Cutting a 12-site piece of the triangular lattice into fragments: lower bounds in the Hubbard model

The sites, with one orbital each, lie on a triangular grid:

   1   2   3   4
 5   6   7   8   9  10
                  11  12

The 20 nearest-neighbour bonds are 1–2–3–4, 5–6–…–12, 1–5, 1–6, 2–6, 2–7, 3–7, 3–8, 4–8, 4–9, 9–11 and 10–12. The Hamiltonian is H = −t Σ hᵢⱼ + U Σ nᵢ↑nᵢ↓, where hᵢⱼ = Σσ (c†ᵢσ cⱼσ + h.c.) hops along a bond. Here t = 1 and U = 8, so energies are in units of t.

We bound E₀, the lowest energy of this finite lattice model with eight electrons, using interacting pieces of at most five sites.

Bounds are rounded outwards (lower ones down, upper ones up), unless marked “about”. Gaps and percentages come from the printed numbers.

From above, the best determinant found, which breaks spin symmetry with |n↑ − n↓| up to 0.82, gives −9.956 and a Lanczos vector of spin 0 over 245,025 determinants gives E₀ ≤ −13.075, with a hopping energy of −15.5. For a lower bound, put xᵢ = nᵢ − 1 and qᵢ = xᵢ²/2. Since Σxᵢ = −4, the on-site terms equal 8Σqᵢ − 16, and any multiple μ(Σxᵢ + 4) can be subtracted. If H is cut into pieces, E₀ is at least the sum of their lowest eigenvalues, each taken over all electron numbers N and spins S (Anderson's bound).

Start with the bonds. Each term is shared equally among those of the 20 pieces that contain it. Here μ = −4.8, which leaves a constant of 3.2. Like pieces share a row.

piece | how many | N, S | energy ≥
−h₁₂ + (8/3)q₁ + 2q₂ + 1.6x₁ + 1.2x₂ | 7 | 1, 1/2 | −1.234
−h₁₅ + (8/3)q₁ + 4q₅ + 1.6x₁ + 2.4x₅ | 3 | 1, 1/2 | −1.336
−h₂₃ + 2(q₂ + q₃) + 1.2(x₂ + x₃) | 8 | 2, 0 | −1.237
−h₅₆ + 4q₅ + 2q₆ + 2.4x₅ + 1.2x₆ | 1 | 1, 1/2 | −1.305
−h₁₀,₁₁ + (8/3)(q₁₀ + q₁₁) + 1.6(x₁₀ + x₁₁) | 1 | 1, 1/2 | −1.267

So E₀ ≥ 3.2 − 7×1.234 − 3×1.336 − 8×1.237 − 1.305 − 1.267 = −21.914. The pieces' ground states disagree: ⟨q₂⟩ is 0.138 in {2, 3} but 0.242 in {1, 2} (the symmetry-averaged trial state has 0.200). Moving a little of a term to the piece where it contributes the higher energy raises the sum.

The next table tunes the shares, then adds a free-electron piece that spans the whole graph (its minimum is −Σ|one-electron levels|), and then lets overlapping pieces trade terms Sᵢ·Sⱼ, xᵢxⱼ and longer hops that cancel in the sum. Each entry has its own tuned μ. A piece that lies inside a larger one is dropped.

pieces | how many | sites in each | equal | tuned | free piece | trades | gap/hopping energy | seconds
bonds | 20 | 2 | −21.90 | −21.38 | −17.04 | −17.04 | 26% | 1.8
stars (a site and its neighbours) | 7 | 4–5 | −14.70 | −13.96 | −13.96 | −13.90 | 5.3% | 3.9
connected triples | 32 | 3 | −20.90 | −20.19 | −16.84 | −15.84 | 18% | 14
triangles | 9 | 3 | −20.37 | −20.20 | −16.84 | −16.83 | 24% | 1.5
connected sets of four | 51 | 4 | −18.16 | −14.94 | −14.84 | −14.58 | 9.7% | 49
fused triangles (joined in pairs where they share a bond) | 7 | 4 | −15.58 | −14.98 | −14.84 | −14.65 | 10% | 1.7

For the stars, the three steps remove 46%, 0% and 4% of the equal shares' gap. Without the free piece, the tuned bonds, connected triples and triangles do worse than simply dropping U, which gives about −18.54.

Here is a whole certificate on the stars, with the shares from the column “tuned” rounded. Here μ = −3.05, which leaves a constant of −3.8. A piece's slack is its mean in the trial state less its bound.

piece | copies | N, S | energy ≥ | slack
−0.2(h₁₂ + h₆₇) − 0.15(h₁₆ + h₃₇) − 0.3h₂₃ − 0.25(h₂₆ + h₂₇) + 0.55q₁ + 2.25q₂ + 0.85q₃ + 1.1q₆ + 1.3q₇ + 0.25x₁ + 0.85x₂ + 0.35x₃ + 0.4x₆ + 0.45x₇ | 1 | 3, 1/2 | −0.801 | 0.114
−0.8h₁₂ − (h₁₅ + h₅₆) − 0.85h₁₆ − 0.7(h₂₆ + h₆₇) − 0.4h₂₇ + 7.45q₁ + 3.6q₂ + 8q₅ + 6.75q₆ + 2.05q₇ + 2.8x₁ + 1.35x₂ + 3.05x₅ + 2.6x₆ + 0.8x₇ | 1 | 4, 0 | −2.598 | 0.123
−0.6h₂₃ − 0.25(h₂₇ + h₄₈) − 0.4(h₃₄ + h₃₇ + h₃₈) − 0.35h₇₈ + 1.5q₂ + 3.85q₃ + 1.3q₄ + 2.3q₇ + 2q₈ + 0.65x₂ + 1.5x₃ + 0.55x₄ + 0.8x₇ + 0.7x₈ | 1 | 4, 0 | −1.385 | 0.188
−0.1(h₂₃ + h₂₇ + h₃₇ + h₆₇ + h₇₈) − 0.05(h₂₆ + h₃₈) + 0.65q₂ + 0.55q₃ + 0.15q₆ + 0.8q₇ + 0.1q₈ + 0.2(x₂ + x₃) + 0.05(x₆ + x₈) + 0.3x₇ | 1 | 4, 0 | −0.313 | 0.066
−0.6h₃₄ − 0.35h₃₇ − 0.55(h₃₈ + h₄₉ + h₇₈) − 0.75h₄₈ − 0.7h₈₉ + 2.75q₃ + 5.3q₄ + 1.55q₇ + 5.7q₈ + 2.4q₉ + x₃ + 1.9x₄ + 0.7x₇ + 2.2x₈ + 0.85x₉ | 1 | 3, 1/2 | −2.053 | 0.213
−0.45h₄₉ − 0.3(h₈₉ + h₉,₁₀ + h₉,₁₁) − 0.15h₁₀,₁₁ + 1.4q₄ + 0.2q₈ + 3.45q₉ + 1.15(q₁₀ + q₁₁) + 0.6x₄ + 0.1x₈ + 1.3x₉ + 0.5(x₁₀ + x₁₁) | 1 | 3, 1/2 | −0.861 | 0.141
−0.7(h₉,₁₀ + h₉,₁₁) − 0.85h₁₀,₁₁ − (h₁₀,₁₂ + h₁₁,₁₂) + 2.15q₉ + 6.85(q₁₀ + q₁₁) + 8q₁₂ + 0.9x₉ + 2.55(x₁₀ + x₁₁) + 3.05x₁₂ | 1 | 2, 0 | −2.190 | 0.081

So E₀ ≥ −3.8 − 0.801 − 2.598 − 1.385 − 0.313 − 2.053 − 0.861 − 2.190 = −14.001. The slacks add up to 0.926, which is this certificate's gap, and 23% of that lies in the piece on {3, 4, 7, 8, 9}. The best entry in the table of all the cuts gives −13.90 ≤ E₀ ≤ −13.075.